Density-matrix bounds for SiBr₂ as Br1–Si–Br2 bends, (6e, 6o)

The model geometry is C2v, with these bond lengths in Å: each Si–Br 2.26. Angle: Br1–Si–Br2 102°. From there the angle Br1–Si–Br2 is set to θ = 75°, 90°, 105°, 120°, 135°, 150°, 165° and 180°. At each point H is the Coulomb Hamiltonian of 6 electrons in the 6 natural orbitals of a ¹A₁ CASSCF/cc-pVDZ solution, with 39 inner orbitals (15 a₁, 5 a₂, 5 b₁, 14 b₂) kept full. This finite model is defined by its integrals in double precision, and its lower bounds say nothing about the continuum.

Orbitals at 105° (C2v labels; main atomic weights):
1 (a₁): σ(Si–Br); Br 4p 67%, Si 3s 18%
2 (b₁): π(Si–Br); Br 4p 87%, Si 3p 12%
3 (a₁): on Si; Si 3s 67%, Si 3p 27%
4 (b₁): Si 3pπ
5 (b₂): σ*(Si–Br); Si 3p 62%, Br 4p 15%, non-valence 19%
6 (a₁): σ*(Si–Br); Si 3p 39%, Br 4p 18%, non-valence 32%

E(θ) is H's lowest singlet eigenvalue, in millihartree (mEh) from −5433.767 hartree. The correlation energy will mean its depth below the restricted Hartree–Fock solution of H that is reached from Φ, the closed-shell determinant of these orbitals with most weight in that state. How do the lower bounds hold up along this path, and do MP2 or coupled cluster fall below them?

Energy bounds are rounded outwards (lower ones down, upper ones up), and MP2, CCSD and CCSD(T) energies towards E. The bounds' gaps, and the percentages that follow, come from the printed numbers.

⟨H⟩ is linear in the one- and two-electron density matrices (the moments), so its minimum under conditions that every state obeys is a lower bound, here certified in interval arithmetic. The minimizing moments are called the optimum. With annihilators a, occupations n = a†a and their total N, ⟨B†B⟩ ≥ 0 for any linear combination B of monomials aa (D), a†a† (Q) or a†a (G). For aaa (T1) or a†aa (T2), the three-electron terms cancel in ⟨B†B + BB†⟩ ≥ 0. The moments are spin-invariant, and obey the sum rules ⟨X(N − 6)⟩ = ⟨XS_z⟩ = 0 for X = 1 or a†a.

Full CI gives the trial state Ψ (¹A₁), which is numerically exact, so the gaps below are the lower bounds' own slack.
θ | natural occupations | weight of Φ | correlation energy | E ≤
75° | 2.00 2.00 1.91 0.05 0.03 0.01 | 0.95 | 36.1 | 16.374
90° | 2.00 2.00 1.91 0.06 0.02 0.01 | 0.95 | 36.2 | −29.635
105° | 2.00 2.00 1.91 0.06 0.02 0.01 | 0.95 | 36.3 | −36.671
120° | 2.00 2.00 1.90 0.07 0.02 0.02 | 0.95 | 36.7 | −27.049
135° | 2.00 2.00 1.89 0.08 0.02 0.02 | 0.94 | 37.8 | −8.048
150° | 1.99 1.99 1.87 0.09 0.03 0.01 | 0.93 | 39.8 | 15.487
165° | 1.99 1.99 1.84 0.10 0.07 0.01 | 0.91 | 43.2 | 36.410
180° | 1.99 1.99 1.81 0.10 0.10 0.01 | 0.90 | 45.7 | 44.716

Lower bounds, with each gap as a share of the correlation energy:
θ | DQ | DQG | DQG+T1 | DQG+T1+T2
75° | −6.2 (63%) | 14.939 (4.0%) | 15.882 (1.4%) | 16.366 (0.022%)
90° | −52.4 (63%) | −31.043 (3.9%) | −30.125 (1.4%) | −29.643 (0.022%)
105° | −59.7 (63%) | −38.108 (4.0%) | −37.183 (1.4%) | −36.680 (0.025%)
120° | −51.0 (65%) | −28.609 (4.3%) | −27.621 (1.6%) | −27.058 (0.025%)
135° | −33.4 (67%) | −9.727 (4.4%) | −8.700 (1.7%) | −8.060 (0.032%)
150° | −10.8 (66%) | 13.848 (4.1%) | 14.787 (1.8%) | 15.474 (0.033%)
165° | 10.6 (60%) | 34.977 (3.3%) | 35.837 (1.3%) | 36.391 (0.044%)
180° | 21.5 (51%) | 44.000 (1.6%) | 44.380 (0.74%) | 44.695 (0.046%)
mean seconds | 0.08 | 0.1 | 0.2 | 0.8

Next is the DQG optimum, uncertified. An eigenvalue is the least value of a condition's mean square over B with coefficients of norm 1 (– if above −10⁻⁵).
θ | DQG gap | largest difference from Ψ's occupations | T1 eigenvalue | T2 eigenvalue | gap closed by T1
75° | 1.435 | 0.0026 | −0.0022 | −0.0032 | 66%
90° | 1.408 | 0.0027 | −0.0022 | −0.0032 | 65%
105° | 1.437 | 0.0029 | −0.0023 | −0.0033 | 64%
120° | 1.560 | 0.0033 | −0.0026 | −0.0037 | 63%
135° | 1.679 | 0.0034 | −0.0031 | −0.0044 | 61%
150° | 1.639 | 0.0033 | −0.0040 | −0.0055 | 57%
165° | 1.433 | 0.0033 | −0.0050 | −0.0060 | 60%
180° | 0.716 | 0.0021 | −0.0028 | −0.0041 | 53%

At 105°, Ψ has the leading weights |222000⟩ 0.950, |220200⟩ 0.030, |220020⟩ 0.011 (digits are occupations of that point's natural orbitals, in order). The DQG optimum violates T2, for example on orbitals 2 [π(Si–Br)], 3 [on Si] and 4 [Si 3pπ]. Take B₁ = a†₄↓a₃↑a₂↑ and B₂ = a†₃↓a₄↑a₂↑ (braces are anticommutators).
rounded mean of | Ψ | DQG
{B₁†, B₁} = n₂↑n₃↑(1−n₄↓) + (1−n₂↑)(1−n₃↑)n₄↓ = n₄↓ + n₂↑n₃↑ − n₂↑n₄↓ − n₃↑n₄↓ | 0.9512 | 0.9509
{B₂†, B₂} = n₂↑(1−n₃↓)n₄↑ + (1−n₂↑)n₃↓(1−n₄↑) | 0.0299 | 0.0304
{B₁†, B₂} = −[n₂↑ + (1−n₂↑)]a†₃↑a†₃↓a₄↓a₄↑ = −a†₃↑a†₃↓a₄↓a₄↑ | 0.1684 | 0.1719
In the last column the cross term's size exceeds the Cauchy–Schwarz limit √(0.9509×0.0304) = 0.1700. For B = B₁ − 6B₂, ⟨B†B + BB†⟩ = 0.9509 + 36×0.0304 − 12×0.1719 = −0.0175, against 0.0068 in Ψ. Alone, this 2×2 block gives E ≥ −38.026, closing 5.7% of the gap.

That optimum also violates T1, for example on orbitals 1 [σ(Si–Br)], 3 [on Si] and 6 [σ*(Si–Br)]. Take B₁ = a₃↓a₃↑a₁↑ and B₂ = a₆↓a₆↑a₁↑.
rounded mean of | Ψ | DQG
{B₁†, B₁} = n₁↑n₃↑n₃↓ + (1−n₁↑)(1−n₃↑)(1−n₃↓) = 1 − n₁↑ − n₃↑ − n₃↓ + n₁↑n₃↑ + n₁↑n₃↓ + n₃↑n₃↓ | 0.9513 | 0.9515
{B₂†, B₂} = n₁↑n₆↑n₆↓ + (1−n₁↑)(1−n₆↑)(1−n₆↓) | 0.0057 | 0.0053
{B₁†, B₂} = [n₁↑ + (1−n₁↑)]a†₃↑a†₃↓a₆↓a₆↑ = a†₃↑a†₃↓a₆↓a₆↑ | −0.0717 | −0.0734
In the last column the cross term's size exceeds the Cauchy–Schwarz limit √(0.9515×0.0053) = 0.0710. For B = B₁ + 12B₂, ⟨B†B + BB†⟩ = 0.9515 + 144×0.0053 − 24×0.0734 = −0.0469, against 0.0513 in Ψ. Alone, this 2×2 block gives E ≥ −38.071, closing 2.6% of the gap.

At 135°, where the DQG gap is largest in mEh, Ψ has the leading weights |222000⟩ 0.941, |220200⟩ 0.038, |220020⟩ 0.0078. The DQG optimum violates T1, for example on orbitals 2 [σ(Si–Br)], 3 [on Si] and 5 [σ*(Si–Br)]. Take B₁ = a₃↓a₃↑a₂↑ and B₂ = a₅↓a₅↑a₂↑.
rounded mean of | Ψ | DQG
{B₁†, B₁} = n₂↑n₃↑n₃↓ + (1−n₂↑)(1−n₃↑)(1−n₃↓) = 1 − n₂↑ − n₃↑ − n₃↓ + n₂↑n₃↑ + n₂↑n₃↓ + n₃↑n₃↓ | 0.9428 | 0.9437
{B₂†, B₂} = n₂↑n₅↑n₅↓ + (1−n₂↑)(1−n₅↑)(1−n₅↓) | 0.0081 | 0.0072
{B₁†, B₂} = [n₂↑ + (1−n₂↑)]a†₃↑a†₃↓a₅↓a₅↑ = a†₃↑a†₃↓a₅↓a₅↑ | −0.0858 | −0.0856
In the last column the cross term's size exceeds the Cauchy–Schwarz limit √(0.9437×0.0072) = 0.0824. For B = B₁ + 10B₂, ⟨B†B + BB†⟩ = 0.9437 + 100×0.0072 − 20×0.0856 = −0.0483, against 0.0368 in Ψ. Alone, this 2×2 block gives E ≥ −9.675, closing 3.1% of the gap.

That optimum also violates T2, for example on orbitals 2 [σ(Si–Br)], 3 [on Si] and 5 [σ*(Si–Br)]. Take B₁ = a†₅↓a₃↑a₂↑ and B₂ = a†₃↓a₅↑a₂↑.
rounded mean of | Ψ | DQG
{B₁†, B₁} = n₂↑n₃↑(1−n₅↓) + (1−n₂↑)(1−n₃↑)n₅↓ = n₅↓ + n₂↑n₃↑ − n₂↑n₅↓ − n₃↑n₅↓ | 0.9421 | 0.9434
{B₂†, B₂} = n₂↑(1−n₃↓)n₅↑ + (1−n₂↑)n₃↓(1−n₅↑) | 0.0080 | 0.0070
{B₁†, B₂} = −[n₂↑ + (1−n₂↑)]a†₃↑a†₃↓a₅↓a₅↑ = −a†₃↑a†₃↓a₅↓a₅↑ | 0.0858 | 0.0856
In the last column the cross term's size exceeds the Cauchy–Schwarz limit √(0.9434×0.0070) = 0.0813. For B = B₁ − 10B₂, ⟨B†B + BB†⟩ = 0.9434 + 100×0.0070 − 20×0.0856 = −0.0686, against 0.0261 in Ψ. Alone, this 2×2 block gives E ≥ −9.681, closing 2.7% of the gap.

At 180°, Ψ has the leading weights |222000⟩ 0.899, |220200⟩ 0.045, |220020⟩ 0.045. The DQG optimum violates T1, for example on orbitals 1 [π(Si–Br)], 3 [σ*(Si–Br)] and 4 [π*(Si–Br)]. Take B₁ = a₃↓a₃↑a₁↑ and B₂ = a₄↓a₄↑a₁↑.
rounded mean of | Ψ | DQG
{B₁†, B₁} = n₁↑n₃↑n₃↓ + (1−n₁↑)(1−n₃↑)(1−n₃↓) = 1 − n₁↑ − n₃↑ − n₃↓ + n₁↑n₃↑ + n₁↑n₃↓ + n₃↑n₃↓ | 0.9023 | 0.9038
{B₂†, B₂} = n₁↑n₄↑n₄↓ + (1−n₁↑)(1−n₄↑)(1−n₄↓) | 0.0456 | 0.0452
{B₁†, B₂} = [n₁↑ + (1−n₁↑)]a†₃↑a†₃↓a₄↓a₄↑ = a†₃↑a†₃↓a₄↓a₄↑ | −0.2025 | −0.2038
In the last column the cross term's size exceeds the Cauchy–Schwarz limit √(0.9038×0.0452) = 0.2021. For B = 2B₁ + 9B₂, ⟨B†B + BB†⟩ = 4×0.9038 + 81×0.0452 − 36×0.2038 = −0.0604, against 0.0128 in Ψ. Alone, this 2×2 block, the better of two tried, gives E ≥ 44.045, closing 6.3% of the gap.

MP2, CCSD (iterated from the CISD amplitudes) and CCSD(T) are floating-point values for the same H, on the restricted Hartree–Fock solution that Φ relaxes to.
θ | HOMO–LUMO gap (hartree) | MP2 | CCSD | CCSD(T)
75° | 0.50 | 30.3 | 16.525 | 16.412
90° | 0.49 | −15.6 | −29.487 | −29.598
105° | 0.48 | −22.5 | −36.516 | −36.631
120° | 0.46 | −12.4 | −26.865 | −26.998
135° | 0.44 | 7.4 | −7.80 | −7.976
150° | 0.41 | 32.5 | 15.85 | 15.591
165° | 0.39 | 56.4 | 36.90 | 36.536
180° | 0.42 | 67.4 | 45.13 | 44.794
All the values shown lie above the upper bounds, and so above E.

One point's lower bound and another's upper bound enclose E(180°) − E(105°), which the trial energies put at 81.387.
conditions | at least | at most | width over that
DQG | 44.000 − (−36.671) = 80.671 | 44.716 − (−38.108) = 82.824 | 2.6%
DQG+T1 | 44.380 − (−36.671) = 81.051 | 44.716 − (−37.183) = 81.899 | 1.0%
DQG+T1+T2 | 44.695 − (−36.671) = 81.366 | 44.716 − (−36.680) = 81.396 | 0.037%
DQG proves that 105° is the lowest of these points in this orbital space, whereas DQ cannot rule out 90° or 120°.